Three-index conditions on a few orbitals: formyl cyanide (NCCHO) with C1–O at 2 Å, (8e, 8o)

The model geometry is planar Cs, with these bond lengths in Å: C1–O 1.19; C1–C2 1.45; C2–N 1.14; C1–H 1.12. Angles: C1–C2–N 180°, O–C1–C2 127°, H–C1–C2 110°. From there C1–O is set to 2 Å, the pieces moving rigidly. H is the Coulomb Hamiltonian of 8 electrons in the 8 natural orbitals of a ¹A′ CASSCF/cc-pVDZ solution, with 10 inner orbitals (10 a′) kept full. This finite model is defined by its integrals in double precision, and its lower bounds say nothing about the continuum.

Orbitals (Cs labels; main atomic weights):
1 (a″): π(C2–N); C2 2p 48%, N 2p 47%
2 (a′): in-plane π(C2–N); N 2p 50%, C2 2p 47%
3 (a′): σ(C1–O); O 2p 55%, C1 2p 31%
4 (a″): π(C1–O); O 2p 57%, C1 2p 38%
5 (a″): π*(C1–O); C1 2p 49%, O 2p 43%
6 (a′): σ*(C1–O); O 2p 44%, C1 2p 33%
7 (a′): in-plane π*(C2–N); C2 2p 51%, N 2p 44%
8 (a″): π*(C2–N); C2 2p 51%, N 2p 41%

The determinant Φ with occupations |22220000⟩ lies at −205.2452 hartree. E is H's lowest singlet eigenvalue, in millihartree (mEh) from there, and −E will be called the correlation energy. On which orbitals must T1 and T2′ be imposed to mend the DQG lower bound?

Energy bounds are rounded outwards (lower ones down, upper ones up). The gaps and percentages that follow come from the printed numbers.

⟨H⟩ is linear in the one- and two-electron density matrices (the moments), so its minimum under conditions that every state obeys is a lower bound, here certified in interval arithmetic. The minimizing moments are called the optimum. With annihilators a, occupations n = a†a and their total N, ⟨B†B⟩ ≥ 0 for any linear combination B of monomials aa (D), a†a† (Q) or a†a (G). For aaa (T1) or a†aa (T2), the three-electron terms cancel in ⟨B†B + BB†⟩ ≥ 0. T2′ is ⟨B†B + CC†⟩ ≥ 0, where C is of type a†aa and B adds single annihilators to it. The moments are spin-invariant, and obey the sum rules ⟨X(N − 8)⟩ = ⟨XS_z⟩ = 0 for X = 1 or a†a.

Full CI (900 ¹A′ functions) gives a state Ψ with the leading weights |22220000⟩ 0.592, |22202000⟩ 0.188, |22111100⟩ 0.066, |22020200⟩ 0.049, |22002200⟩ 0.035, |11220011⟩ 0.010 and occupations 1.938, 1.938, 1.743, 1.443, 0.559, 0.260, 0.059, 0.058. With such a weight, Φ may lie well above the Hartree–Fock determinant, which would make relative gaps look smaller. Ψ proves E ≤ −324.78 and is numerically exact, so a lower bound's gap to that is its own slack. DQG gives E ≥ −347.1 in 0.4 s, a gap of 22.32 mEh, or 6.9% of the correlation energy.

Restricted to k orbitals, T1 and T2′ are matrices with one row for each operator, or k(2k² − k + 1) spin-adapted rows. The DQG optimum, with (uncertified) occupations 1.916, 1.924, 1.756, 1.492, 0.513, 0.264, 0.068, 0.067, violates them by over 10⁻⁵ on 5 of the 28 pairs, 46 of the 56 triples and 70 of the 70 quadruples of orbitals. An eigenvalue is the least value of a condition's mean square over B with coefficients of norm 1. Each line below adds the conditions on one of the most violated sets to DQG, or on all sets of a size at once, as separate matrices.
orbitals | rows | lowest eigenvalue | E ≥ | DQG gap closed
{4,6} | 14 | −0.012 | −347.0 | 0.4%
{1,7} | 14 | −0.0060 | −347.0 | 0.4%
{4,5,6} | 48 | −0.022 | −346.7 | 1.8%
{3,4,6} | 48 | −0.020 | −346.1 | 4.5%
{4,6,8} | 48 | −0.017 | −347.0 | 0.4%
{3,4,5,6} | 116 | −0.037 | −344.50 | 12%
{2,4,5,6} | 116 | −0.026 | −346.6 | 2.2%
{4,5,6,8} | 116 | −0.025 | −346.6 | 2.2%
{3,4,6,8} | 116 | −0.025 | −345.9 | 5.4%
all pairs | 392 | – | −346.8 | 1.3%
all triples | 2688 | – | −345.4 | 7.6%
all quadruples | 8120 | – | −341.37 | 26%

Now grow the best of those quadruples, 3 [σ(C1–O)], 4 [π(C1–O)], 5 [π*(C1–O)] and 6 [σ*(C1–O)], by adding each time the orbital that exposes the lowest eigenvalue. The DQG optimum violates T1 on the set. Take B₁ = a₆↓a₆↑a₃↑ and B₂ = a₆↑a₅↑a₄↓ (braces are anticommutators).
rounded mean of | Ψ | DQG
{B₁†, B₁} = n₃↑n₆↑n₆↓ + (1−n₃↑)(1−n₆↑)(1−n₆↓) = 1 − n₃↑ − n₆↑ − n₆↓ + n₃↑n₆↑ + n₃↑n₆↓ + n₆↑n₆↓ | 0.003 | 0.002
{B₂†, B₂} = n₄↓n₅↑n₆↑ + (1−n₄↓)(1−n₅↑)(1−n₆↑) | 0.004 | −0.004
{B₁†, B₂} = −[n₆↑ + (1−n₆↑)]a†₃↑a†₆↓a₅↑a₄↓ = −a†₃↑a†₆↓a₅↑a₄↓ | −0.001 | 0.012
The last column's −0.004 for B₂ is already impossible, and the cross term makes it worse. For B = B₁ − B₂, ⟨B†B + BB†⟩ = 0.002 − 0.004 − 2×0.012 = −0.026, against 0.009 in Ψ.
The DQG optimum violates T2′ on the set. Take B₁ = a†₄↓a₅↑a₃↑ and B₂ = a†₃↓a₆↑a₃↑.
rounded mean of | Ψ | DQG
{B₁†, B₁} = n₃↑(1−n₄↓)n₅↑ + (1−n₃↑)n₄↓(1−n₅↑) = n₄↓ − n₃↑n₄↓ + n₃↑n₅↑ − n₄↓n₅↑ | 0.255 | 0.250
{B₂†, B₂} = n₃↑(1−n₃↓)n₆↑ + (1−n₃↑)n₃↓(1−n₆↑) | 0.041 | 0.012
{B₁†, B₂} = −[n₃↑ + (1−n₃↑)]a†₃↓a†₅↑a₆↑a₄↓ = −a†₃↓a†₅↑a₆↑a₄↓ | −0.094 | −0.077
In the last column the cross term's size exceeds the Cauchy–Schwarz limit √(0.250×0.012) = 0.055. For B = B₁ + 3B₂, ⟨B†B + BB†⟩ = 0.250 + 9×0.012 − 6×0.077 = −0.104, against 0.060 in Ψ. With 116 rows on {3,4,5,6} (0.3 s), E ≥ −344.50: 12% of the DQG gap is closed.

Adding orbital 1, 2, 7 or 8 would expose an eigenvalue of −0.018, −0.013, −0.012 or −0.017, so 1 [π(C2–N)] is next. The previous optimum violates T1 on the enlarged set. Take B₁ = a₄↑a₁↓a₁↑, B₂ = a₆↓a₅↑a₃↑ and B₃ = a₅↓a₅↑a₄↑, with {B₁†, B₂} = 0.
rounded mean of | Ψ | optimum
{B₁†, B₁} = n₁↑n₁↓n₄↑ + (1−n₁↑)(1−n₁↓)(1−n₄↑) = 1 − n₁↑ − n₁↓ − n₄↑ + n₁↑n₁↓ + n₁↑n₄↑ + n₁↓n₄↑ | 0.6937 | 0.7169
{B₂†, B₂} = n₃↑n₅↑n₆↓ + (1−n₃↑)(1−n₅↑)(1−n₆↓) | 0.0329 | 0.0393
{B₃†, B₃} = n₄↑n₅↑n₅↓ + (1−n₄↑)(1−n₅↑)(1−n₅↓) | 0.0036 | 0.0039
{B₁†, B₃} = [n₄↑ + (1−n₄↑)]a†₁↑a†₁↓a₅↓a₅↑ = a†₁↑a†₁↓a₅↓a₅↑ | −0.0124 | −0.0438
{B₂†, B₃} = [n₅↑ + (1−n₅↑)]a†₃↑a†₆↓a₅↓a₄↑ = a†₃↑a†₆↓a₅↓a₄↑ | 0.0066 | 0.0097
For B = B₁ − 3B₂ + 12B₃, the last column gives ⟨B†B + BB†⟩ = 0.7169 + 9×0.0393 + 144×0.0039 − 24×0.0438 − 72×0.0097 = −0.1174, against 0.7354 in Ψ.
The previous optimum violates T2′ on the enlarged set. Take B₁ = a†₆↓a₆↑a₅↑ and B₂ = a†₁↓a₅↑a₁↑.
rounded mean of | Ψ | optimum
{B₁†, B₁} = n₅↑n₆↑(1−n₆↓) + (1−n₅↑)(1−n₆↑)n₆↓ = n₆↓ + n₅↑n₆↑ − n₅↑n₆↓ − n₆↑n₆↓ | 0.0048 | 0.0037
{B₂†, B₂} = n₁↑(1−n₁↓)n₅↑ + (1−n₁↑)n₁↓(1−n₅↑) | 0.0111 | 0.0032
{B₁†, B₂} = −[n₅↑ + (1−n₅↑)]a†₁↓a†₆↑a₆↓a₁↑ = −a†₁↓a†₆↑a₆↓a₁↑ | 0.0001 | −0.0055
In the last column the cross term's size exceeds the Cauchy–Schwarz limit √(0.0037×0.0032) = 0.0034. For B = B₁ + B₂, ⟨B†B + BB†⟩ = 0.0037 + 0.0032 − 2×0.0055 = −0.0041, against 0.0161 in Ψ. With 230 rows on {1,3,4,5,6} (0.5 s), E ≥ −343.32: 17% of the DQG gap is closed.

Adding orbital 2, 7 or 8 would expose an eigenvalue of −0.022, −0.015 or −0.021, so 2 [in-plane π(C2–N)] is next. The previous optimum violates T1 on the enlarged set. Take B₁ = a₃↓a₃↑a₂↑, B₂ = a₆↓a₆↑a₂↑ and B₃ = a₆↓a₆↑a₃↑.
rounded mean of | Ψ | optimum
{B₁†, B₁} = n₂↑n₃↑n₃↓ + (1−n₂↑)(1−n₃↑)(1−n₃↓) = 1 − n₂↑ − n₃↑ − n₃↓ + n₂↑n₃↑ + n₂↑n₃↓ + n₃↑n₃↓ | 0.8117 | 0.8412
{B₂†, B₂} = n₂↑n₆↑n₆↓ + (1−n₂↑)(1−n₆↑)(1−n₆↓) | 0.1104 | 0.0919
{B₃†, B₃} = n₃↑n₆↑n₆↓ + (1−n₃↑)(1−n₆↑)(1−n₆↓) | 0.0028 | 0.0039
{B₁†, B₂} = [n₂↑ + (1−n₂↑)]a†₃↑a†₃↓a₆↓a₆↑ = a†₃↑a†₃↓a₆↓a₆↑ | −0.2671 | −0.2741
{B₁†, B₃} = −[n₃↑ + (1−n₃↑)]a†₂↑a†₃↓a₆↓a₆↑ = −a†₂↑a†₃↓a₆↓a₆↑ | −0.0106 | −0.0067
{B₂†, B₃} = [n₆↑n₆↓ − (1−n₆↑)(1−n₆↓)]a†₂↑a₃↑ = −(1 − n₆↑ − n₆↓)a†₂↑a₃↑ | 0.0068 | 0.0087
For B = B₁ + 3B₂ − 3B₃, the last column gives ⟨B†B + BB†⟩ = 0.8412 + 9×0.0919 + 9×0.0039 − 6×0.2741 + 6×0.0067 − 18×0.0087 = −0.0576, against 0.1691 in Ψ.
The previous optimum violates T2′ on the enlarged set. Take B₁ = a†₆↓a₃↑a₂↑, B₂ = a†₄↓a₅↑a₃↑, B₃ = a†₃↓a₆↑a₂↑ and B₄ = a†₃↓a₆↑a₃↑, with {B₂†, B₃} = 0.
rounded mean of | Ψ | optimum
{B₁†, B₁} = n₂↑n₃↑(1−n₆↓) + (1−n₂↑)(1−n₃↑)n₆↓ = n₆↓ + n₂↑n₃↑ − n₂↑n₆↓ − n₃↑n₆↓ | 0.8298 | 0.8516
{B₂†, B₂} = n₃↑(1−n₄↓)n₅↑ + (1−n₃↑)n₄↓(1−n₅↑) | 0.2552 | 0.2666
{B₃†, B₃} = n₂↑(1−n₃↓)n₆↑ + (1−n₂↑)n₃↓(1−n₆↑) | 0.1299 | 0.1038
{B₄†, B₄} = n₃↑(1−n₃↓)n₆↑ + (1−n₃↑)n₃↓(1−n₆↑) | 0.0409 | 0.0311
{B₁†, B₂} = [n₃↑ + (1−n₃↑)]a†₂↑a†₄↓a₆↓a₅↑ = a†₂↑a†₄↓a₆↓a₅↑ | −0.0034 | −0.0047
{B₁†, B₃} = −[n₂↑ + (1−n₂↑)]a†₃↑a†₃↓a₆↓a₆↑ = −a†₃↑a†₃↓a₆↓a₆↑ | 0.2671 | 0.2741
{B₁†, B₄} = [n₃↑ + (1−n₃↑)]a†₂↑a†₃↓a₆↓a₆↑ = a†₂↑a†₃↓a₆↓a₆↑ | 0.0106 | 0.0067
{B₂†, B₄} = −[n₃↑ + (1−n₃↑)]a†₃↓a†₅↑a₆↑a₄↓ = −a†₃↓a†₅↑a₆↑a₄↓ | −0.0942 | −0.0863
{B₃†, B₄} = [(1−n₃↓)n₆↑ − n₃↓(1−n₆↑)]a†₂↑a₃↑ = −(n₃↓ − n₆↑)a†₂↑a₃↑ | 0.0070 | 0.0109
For B = B₁ + 2B₂ − 3B₃ + 6B₄, the last column gives ⟨B†B + BB†⟩ = 0.8516 + 4×0.2666 + 9×0.1038 + 36×0.0311 − 4×0.0047 − 6×0.2741 + 12×0.0067 − 24×0.0863 − 36×0.0109 = −0.0748, against 0.4903 in Ψ. With 402 rows on {1,2,3,4,5,6} (1.0 s), E ≥ −341.08: 27% of the DQG gap is closed.

Adding orbital 7 or 8 would expose an eigenvalue of −0.021 or −0.022, so 8 [π*(C2–N)] is next. With 644 rows on {1,2,3,4,5,6,8} (2.1 s), E ≥ −336.27: 49% of the DQG gap is closed.

Orbital 7 [in-plane π*(C2–N)] comes last. With 968 rows on {1,2,3,4,5,6,7,8} (6.5 s), E ≥ −327.95: 86% of the DQG gap is closed, and 3.17 mEh (0.98% of the correlation energy) is left.

Leaving one orbital out loses part of the full gain, from DQG to T1 and T2′ on all orbitals:
orbital | occupation in Ψ | E ≥ | share of the full gain lost
1 [π(C2–N)] | 1.938 | −337.94 | 52%
2 [in-plane π(C2–N)] | 1.938 | −337.24 | 49%
3 [σ(C1–O)] | 1.743 | −337.79 | 51%
4 [π(C1–O)] | 1.443 | −338.65 | 56%
5 [π*(C1–O)] | 0.559 | −338.72 | 56%
6 [σ*(C1–O)] | 0.260 | −338.10 | 53%
7 [in-plane π*(C2–N)] | 0.059 | −336.27 | 43%
8 [π*(C2–N)] | 0.058 | −337.10 | 48%

So 7 of the 8 orbitals, with 67% of the rows, bring 57% of what all 8 gain.